Spin-polarized electrons in the n = 0 Landau level at ν = 4/5 with Rytova–Keldysh repulsion: bounds in the thermodynamic limit

Spin-polarized electrons are restricted to the n = 0 Landau level of the infinite plane, at filling ν = 4/5. In units of the magnetic length ℓ and e²/ℓ, the potential's Fourier transform is 2πf(q)/q with f = 1/(1 + q), the level's form factor is F(q) exp(−q²/4) with F = 1, and a uniform background cancels the q = 0 term. Bound e, the least energy per particle of a translation-invariant state.

Bounds are rounded outwards (lower ones down, upper ones up). Gaps come from the printed numbers.

A full level has the exchange energy −X, with X = ½∫ f F² exp(−q²/2) dq ≈ 0.385313 (rounded up), and uniform Hartree–Fock has e₀ = −νX ≈ −0.30825. Fourier components b_G of the local filling add Σ b_G² U(G)/(2ν), where U is the direct minus the exchange potential. These periodic states (the crystals are triangular), averaged over translations, bound e from above. Each shows its first shells with |b_G| > 0.002, with U at the unrounded G, and r collects the other shells and the rounding.
Stripes of wave number 1.2, G ≈ 1.20, 2.40, 3.60: e₀ + (5/8)·[2·0.187²·(−0.435) + 2·0.151²·(−0.390) + 2·0.101²·(−0.271) + r] ≤ −0.343, with r ≈ −0.002.
Hole crystal, G ≈ 1.20, 2.09, 2.41: e₀ + (5/8)·[6·0.139²·(−0.436) + 6·0.067²·(−0.429) + 6·0.047²·(−0.389) + r] ≤ −0.35103, with r ≈ −0.0012.
Two-hole bubbles, G ≈ 0.85, 1.48, 1.70: e₀ + (5/8)·[6·0.137²·(−0.245) + 6·0.053²·(−0.470) + 6·0.027²·(−0.466) + r] ≤ −0.336, with r ≈ −0.008.
Three-hole bubbles, G ≈ 0.70, 1.20, 1.39: e₀ + (5/8)·[6·0.136²·(−0.047) + 6·0.050²·(−0.436) + 6·0.023²·(−0.466) + r] ≤ −0.322, with r ≈ −0.01.

The pair projector on relative angular momentum m has the Fourier transform 4π L_m(q²) exp(−q²/2), with Laguerre's L_m. A positive-definite interaction costs at least its Hartree energy less its self-energy, which for that projector is ν − (−1)^m per particle. Pairs with even m don't occur, so their energies can be changed freely, and the others can be lowered. So add any pair energies w_m with w_m ≤ 0 for odd m and P(q) = f F² + 2q Σ w_m L_m(q²) ≥ 0 for q ≥ 0. As hole pairs can't be negative, the number of pairs per particle at each odd m is also at least 2(2ν − 1)/ν = 3/2. Then e ≥ −X − (1/5) Σ_even w_m + (3/10) Σ_odd w_m.
With w₀, …, w₂ = −0.181, −0.04, 0, Σ w_m L_m(x) = −0.221 + 0.04 x, at x = q². An exact root count shows P ≥ 0, with a local minimum of 0.0048 at q ≈ 1.57. So e ≥ −0.385313 + (−1/5)·(−0.181) + (3/10)·(−0.04) ≥ −0.36112.
With w₀, …, w₆ = −0.2702, −0.0886, −0.0354, −0.0147, −0.0051, −0.0015, 0.0001, Σ w_m L_m(x) = −0.4154 + 0.2308 x − 0.1236 x²/2! + 0.0481 x³/3! − 0.0111 x⁴/4! + 0.0009 x⁵/5! + 0.0001 x⁶/6!, at x = q². An exact root count shows P ≥ 0, with local minima of 1.1×10⁻⁵ at q ≈ 1.24, 0.0019 at q ≈ 2.37 and 0.21 at q ≈ 3.56. So e ≥ −0.385313 + (−1/5)·(−0.3106) + (3/10)·(−0.1048) ≥ −0.35464.

The table gives the best such bound, with w_m to six places, as more m are used, so its rows are separate certificates that can beat the more coarsely rounded working above. It also describes the dual optimum (uncertified): the rings where P = 0, which carry all its structure factor, and its pairs per particle in each channel, which would be 8/5 without correlations.
m ≤ | e ≥ | gap | first rings, q | pairs, m = 1, 3, … | time
0 | −0.38532 | 80% | – | – | 0.1 s
2 | −0.36082 | 23% | 1.58 | 1.50 | 0.2 s
4 | −0.35582 | 11% | 1.32, 2.75 | 1.50, 1.50 | 0.3 s
6 | −0.35453 | 8.2% | 1.24, 2.38, 3.71 | 1.50, 1.50, 1.50 | 0.3 s
8 | −0.35430 | 7.6% | 1.22, 2.27, 3.38 | 1.50, 1.50, 1.50, 1.50 | 0.2 s
12 | −0.35430 | 7.6% | 1.22, 2.26, 3.37 | 1.50, 1.50, 1.50, 1.51 | 0.2 s
20 | −0.35423 | 7.5% | 1.21, 2.17, 2.67 | 1.50, 1.50, 1.50, 1.60 | 0.5 s
32 | −0.35422 | 7.5% | 1.20, 2.05, 2.41 | 1.50, 1.50, 1.50, 1.62 | 1 s
So −0.35422 ≤ e ≤ −0.35103, with the lower bound from the row m ≤ 32, whose own certificate isn't printed. Gaps are shares of e₀ − (−0.35103) = 0.04278, and include the trial state's error.

Other fillings, with m ≤ 20:
ν | e ≥ | e ≤ | best state tried
1/6 | −0.24474 | −0.23495 | electron crystal
1/4 | −0.28124 | −0.26352 | electron crystal
1/3 | −0.30724 | −0.28102 | electron crystal
2/5 | −0.32292 | −0.29092 | electron crystal
1/2 | −0.34114 | −0.30304 | electron crystal